A donor in an anisotropic sheet and a parabolic channel

The masses along x and y are 1 and 0.2. In effective atomic units H = ½p_x² + 2.5p_y² + 2.5y² − 1/r. Enclose E, the lowest level with odd parity under x → −x and even parity under y → −y, in the 2D continuum.

Bounds are rounded outwards (lower ones down, upper ones up), and each ε up to which W ≥ 0 is proved is rounded down. Gaps and percentages come from the printed numbers.

Without the attraction the spectrum starts at E₀ = 2.5, the zero-point energy of the well.

Lowering every inverse mass to 1 and dropping the harmonic term leaves a Coulomb level with n = 3/2, so E ≥ −1/(2·1·1.5²) ≥ −0.2223. From above, the trial function r e^(−λr) with n, abs(m) = 3/2, 1 has ⟨H⟩ = λ² − (2/3)λ + 3.125/λ², and λ = 1.4 gives E ≤ 2.6211.

To prove E ≥ ε, show that H − ε has no negative eigenvalue. For a share t of the kinetic energy, write H − ε = [t(p² + λ²)/2 − 1/r] + W. The bracket is diagonal in the Sturmians, which are Coulomb functions with the common exponent λ and ⟨1/r⟩ = 1. Its entries are tλn − 1, with n = radial nodes + |m| + ½, so only the first few are negative. W is a sum of squares ‖Xψ‖². Projecting each Xψ on a few Sturmians can only lower it, and leaves a finite matrix (Bazley–Fox).

Take t = 1, λ = 0.5 and ε = 1.8749, so that W = 2|p_y − iy|² + 0.5y² + 0.0001 in this sector, where |X|² means X†X. Drop the last term, which is positive. Let c₁ to c₈ be ψ's coefficients on (n, abs(m)) = (3/2, 1), (5/2, 1), (7/2, 1), (7/2, 3), (9/2, 1), (9/2, 3), (11/2, 1), (11/2, 3). The bracket is nonnegative on all others, and on these it gives
  −0.25c₁² + 0.25c₂² + 0.75c₃² + 0.75c₄² + 1.25c₅² + 1.25c₆² + 1.75c₇² + 1.75c₈².
Projected on n ≤ 7/2, the term in |p_y − iy|² adds
  24.35(c₁ − 1.986c₂ + 1.553c₃ − 2.717c₄ − 0.4708c₅ + 1.108c₆ + 0.03181c₇ − 0.06872c₈)²
  + 44.40(c₂ − (158√2/93)c₃ + 1.343c₄ + 1.949c₅ − 2.914c₆ − (36√5/155)c₇ + 1.122c₈)².
The term in y² adds
  7.500(c₁ − √3 c₂ + (√6/2)c₃ − (7√10/10)c₄ − (√10/10)c₅ + (√70/10)c₆)²
  + 15.00(c₂ − (3√2/2)c₃ + (7√30/30)c₄ + (3√30/10)c₅ − (√210/6)c₆ − (√5/5)c₇ + (√210/15)c₈)².
The sum has the diagonal 31.6, 178, 395, 322, 217, 501, 16.8, 71.8. Eliminating c₈ down to c₁ gives the pivots 71.8, 2.12, 37.2, 2.09, 39.1, 1.24, 0.716, 0.012. With no negative pivots, E ≥ 1.8749.

Now every square is projected on n ≤ N + 1 and abs(m) ≤ max abs(m) + 1. The upper bound is Rayleigh–Ritz's on n ≤ N, with its own λ, and both are checked in interval arithmetic.
N | max abs(m) | functions | λ | t | lower | upper | gap/binding | seconds, given λ
3/2 | 1 | 1 | 1.4 | 0.26 | 2.108 | 2.63 | 1.5 | 0.02
5/2 | 2 | 2 | 1.8 | 0.17 | 2.118 | 2.40 | 0.81 | 0.02
7/2 | 3 | 4 | 1.6 | 0.2 | 2.141 | 2.26 | 0.34 | 0.03
11/2 | 5 | 9 | 1.6 | 0.19 | 2.1493 | 2.180 | 0.088 | 0.03
15/2 | 7 | 16 | 2 | 0.13 | 2.15096 | 2.1597 | 0.025 | 0.02
21/2 | 10 | 30 | 2 | 0.13 | 2.15137 | 2.1540 | 0.0075 | 0.02
29/2 | 14 | 56 | 2.5 | 0.096 | 2.151483 | 2.15180 | 9.1e-4 | 0.03
41/2 | 18 | 108 | 3 | 0.069 | 2.1514931 | 2.151531 | 1.1e-4 | 0.03
57/2 | 22 | 198 | 4 | 0.041 | 2.15149396 | 2.1514988 | 1.4e-5 | 0.07
81/2 | 28 | 378 | 5 | 0.026 | 2.15149402 | 2.15149431 | 8.3e-7 | 0.4
The binding energy obeys 0.34850569 ≤ E₀ − E ≤ 0.34850598, and relative gaps use its lower end. The earlier lower bounds fall short of the best upper one by 681% (heaviest mass) and 79% (the worked projection).

At N = 57/2 and ε = 2.15149396, W = 0.4795p_x² + 2.4795|p_y − iy|² + 0.0205y² + 0.00000604. Without the term in p_x², the bound is 0.7; without |p_y − iy|², the bound is 2.104; without y², the bound is 2.141.

Keeping only the lowest angular momenta, at N = 57/2 and the same λ, with t searched afresh:
max abs(m) | its weight in ψ at N = 81/2 (uncertified) | lower | upper
1 | 0.8784 | 2.113 | 2.34
3 | 0.0992 | 2.1481 | 2.214
5 | 0.0178 | 2.1506 | 2.172
7 | 0.0035 | 2.15128 | 2.1585
9 | 7.9e-4 | 2.15143 | 2.1540

At N = 57/2 and λ = 4, a small t leaves more Sturmians with tλn < 1, and a large t makes W ≥ 0 fail sooner:
t | 1/(tλ) | W ≥ 0 is proved up to ε = | lower
0.004 | 62.5 | 2.4660 | none found
0.01 | 25.0 | 2.4150 | 2.15149397
0.02 | 12.5 | 2.3300 | 2.15149397
0.041 | 6.10 | 2.1515 | 2.15149396
0.082 | 3.05 | 1.8030 | 1.802

The best Ritz function's moments (uncertified), with the first trial's in brackets, are ⟨1/r⟩ ≈ 0.596 (0.933), ⟨x²⟩ ≈ 5.44 (1.91), ⟨y²⟩ ≈ 0.490 (0.638), ⟨p_x²⟩ ≈ 0.492 (1.47) and ⟨p_y²⟩ ≈ 0.511 (0.490).

Other levels, bounded the same way:
sector | level | lower | upper | level − E ≥ | ≤
even in x, even in y | 1 | 0.6751 | 0.6762 | −1.4764 | −1.4752

Varying the coefficient of y²:
coefficient of y² | E₀ | binding at least | at most
0.4 | 1 | 0.30113 | 0.30114
1.6 | 2 | 0.33714 | 0.33716
2.5 | 2.5 | 0.34850 | 0.34851
6.4 | 4 | 0.37158 | 0.37160